Rydberg blockade on a 20-site patch of the kagome lattice, at detuning Δ = 0.5

20 atoms sit on a triangular grid of spacing 1 (dots are empty):
   1   .   2   .   3
 .   4   5   6   7   .
   .   8   .   9   .
10  11  12  13  14  15
  16   .  17   .  18
 .  19   .   .  20   .
A radius of 1.9 blockades 50 pairs. No such pair may be doubly excited. In units of half the Rabi frequency, H = −Σ σˣᵢ − Δk on the allowed configurations, where k counts excited atoms and Δ = 0.5. Bound the lowest energy E₀.

Bounds, including those on Hψ/ψ, ⟨k⟩ and the cliques' levels, are rounded outwards (lower ones down, upper ones up). Widths come from the printed bounds.

Keeping the blockade only inside the cliques {1,4,5}, {2,6,7}, {3}, {8,10,11}, {9,12,13}, {14,15,18}, {16,19}, {17,20} enlarges the space, which can only lower the energy. Each clique is then a superatom whose drive grows as √size, with lowest level −(0.5 + √(0.25 + 4×3))/2 = −2, −(0.5 + √(0.25 + 4×2))/2 > −1.687 and −(0.5 + √(0.25 + 4×1))/2 > −1.281, so E₀ ≥ −5×2 − 2×1.687 − 1.281 = −14.655.

Off-diagonal elements are ≤ 0, so E₀ ≥ min Hψ/ψ for any ψ > 0 (Barta). The N(k) configurations with k excitations leave at most F(k) atoms free to be excited. Take ψ = 0.73ᵏ. Then Hψ/ψ (last column) is lowest for an excited set that leaves the most free:
k | N | such a set | its free atoms | F | −k/0.73 − 0.5k − 0.73F ≥
0 | 1 | {} | {1…20} | 20 | −14.6
1 | 20 | {1} | {2,3,6…20} | 17 | −14.28
2 | 140 | {1,2} | {3,8…20} | 14 | −13.96
3 | 443 | {1,2,3} | {8…20} | 13 | −15.1
4 | 691 | {1,2,3,10} | {9,12,13,14,15,17,18,19,20} | 9 | −14.05
5 | 552 | {1,2,3,10,19} | {9,12,13,14,15,18,20} | 7 | −14.46
6 | 228 | {1,2,3,10,12,19} | {14,15,18,20} | 4 | −14.14
7 | 46 | {1,2,3,10,15,19,20} | {12,13} | 2 | −14.55
8 | 3 | {1,2,3,8,9,16,17,18} | {} | 0 | −14.96
So this ψ gives E₀ ≥ −15.10. From above, ψ = 0.75ᵏ weights the rows by N×0.5625ᵏ ≈ 1, 11.3, 44.3, 78.8, 69.2, 31.1, 7.22, 0.820, 0.0301. The unrounded weights give ⟨k⟩ ≥ 3.355, so E₀ ≤ −(0.5 + 2/0.75)⟨k⟩ ≤ −10.62.

Now let ψ be any function of k. Barta gives E₀ ≥ −14.38 if every ratio r(k) = ψ(k+1)/ψ(k) has F(k)r(k) ≤ 14.38 − 0.5k − k/r(k−1). Rounding each down:
  r(0) = 14.38/20 → 0.719
  r(1) = (14.38 − 0.5 − 1/0.719)/17 → 0.7346
  r(2) = (14.38 − 1 − 2/0.7346)/14 → 0.7612
  r(3) = (14.38 − 1.5 − 3/0.7612)/13 → 0.6876
  r(4) = (14.38 − 2 − 4/0.6876)/9 → 0.7291
  r(5) = (14.38 − 2.5 − 5/0.7291)/7 → 0.7174
  r(6) = (14.38 − 3 − 6/0.7174)/4 → 0.7541
  r(7) = (14.38 − 3.5 − 7/0.7541)/2 → 0.7987
and finally 14.38 − 4 − 8/0.7987 ≈ 0.36 ≥ 0. This is a tridiagonal eigenproblem with squared off-diagonals (k+1)F(k) = 20, 34, 42, 52, 45, 42, 28, 16. Rayleigh's upper bound replaces F(k) by its mean (k+1)N(k+1)/N(k), giving 20, 2²×140/20 ≈ 28.0, 3²×443/140 ≈ 28.5, 4²×691/443 ≈ 25.0, 5²×552/691 ≈ 20.0, 6²×228/552 ≈ 14.9, 7²×46/228 ≈ 9.89, 8²×3/46 ≈ 4.17.

Or each excited atom brings its own factor:
atoms | neighbours | factor | true occupation ≈
1, 3 | 1: {4,5} | 0.91 | 0.49
10, 15 | 10: {8,11,16} | 0.81 | 0.41
19, 20 | 19: {11,16,17} | 0.81 | 0.44
2 | 2: {4,5,6,7} | 0.91 | 0.41
16, 18 | 16: {10,11,12,19} | 0.77 | 0.07
4, 7 | 4: {1,2,5,8,11} | 0.52 | 0.06
17 | 17: {11,12,13,14,19,20} | 0.77 | 0.04
5, 6 | 5: {1,2,4,6,8,9,12} | 0.52 | 0.02
8, 9 | 8: {4,5,6,10,11,12,13} | 0.77 | 0.08
11, 14 | 11: {4,8,10,12,16,17,19} | 0.34 | 0.02
12, 13 | 12: {5,8,9,11,13,16,17} | 0.62 | 0.18
Of the 2124 configurations, none is worse than the first of these three:
  {4,6,10,12,15,19,20} excited, none free: −3.5 − 2/0.52 − 4/0.81 − 1/0.62 ≥ −13.898
  {4,7,10,12,15,19,20} excited, none free: −3.5 − 2/0.52 − 4/0.81 − 1/0.62 ≥ −13.898
  {4,6,10,12,14,19} excited, none free: −3 − 2/0.52 − 2/0.81 − 1/0.62 − 1/0.34 ≥ −13.870
So E₀ ≥ −13.898, against −15.10 with one factor.

Barta's and Rayleigh's bounds, each optimized separately, with parameters counted after symmetry and widths relative to the 7.4219 that driving provably gains below −4:
  ψ(k), from the two tridiagonal eigenvalues (8 parameters): [−14.3768, −10.7107], 49%
  a factor per excited atom (11 parameters): [−13.8304, −11.3407], 34%
  × a function of k (18 parameters): [−13.0502, −11.3530], 23%
  × a factor per free atom (28 parameters, 0.2 s): [−11.8071, −11.4116], 5.3%
  × pair factors at distance 2 in the blockade graph (68 parameters, 1 s): [−11.5876, −11.4174], 2.3%
  eigenvector (all 2124 configurations): [−11.4220, −11.4219]

Eigenvectors also give E₀ ≥ −10.4851 at Δ = 0.25 and −12.4927 at 0.75. By concavity in Δ, the ground state's ⟨k⟩ lies between 4(11.4219 − 10.4851) = 3.7472 and 4(12.4927 − 11.4219) = 4.2832.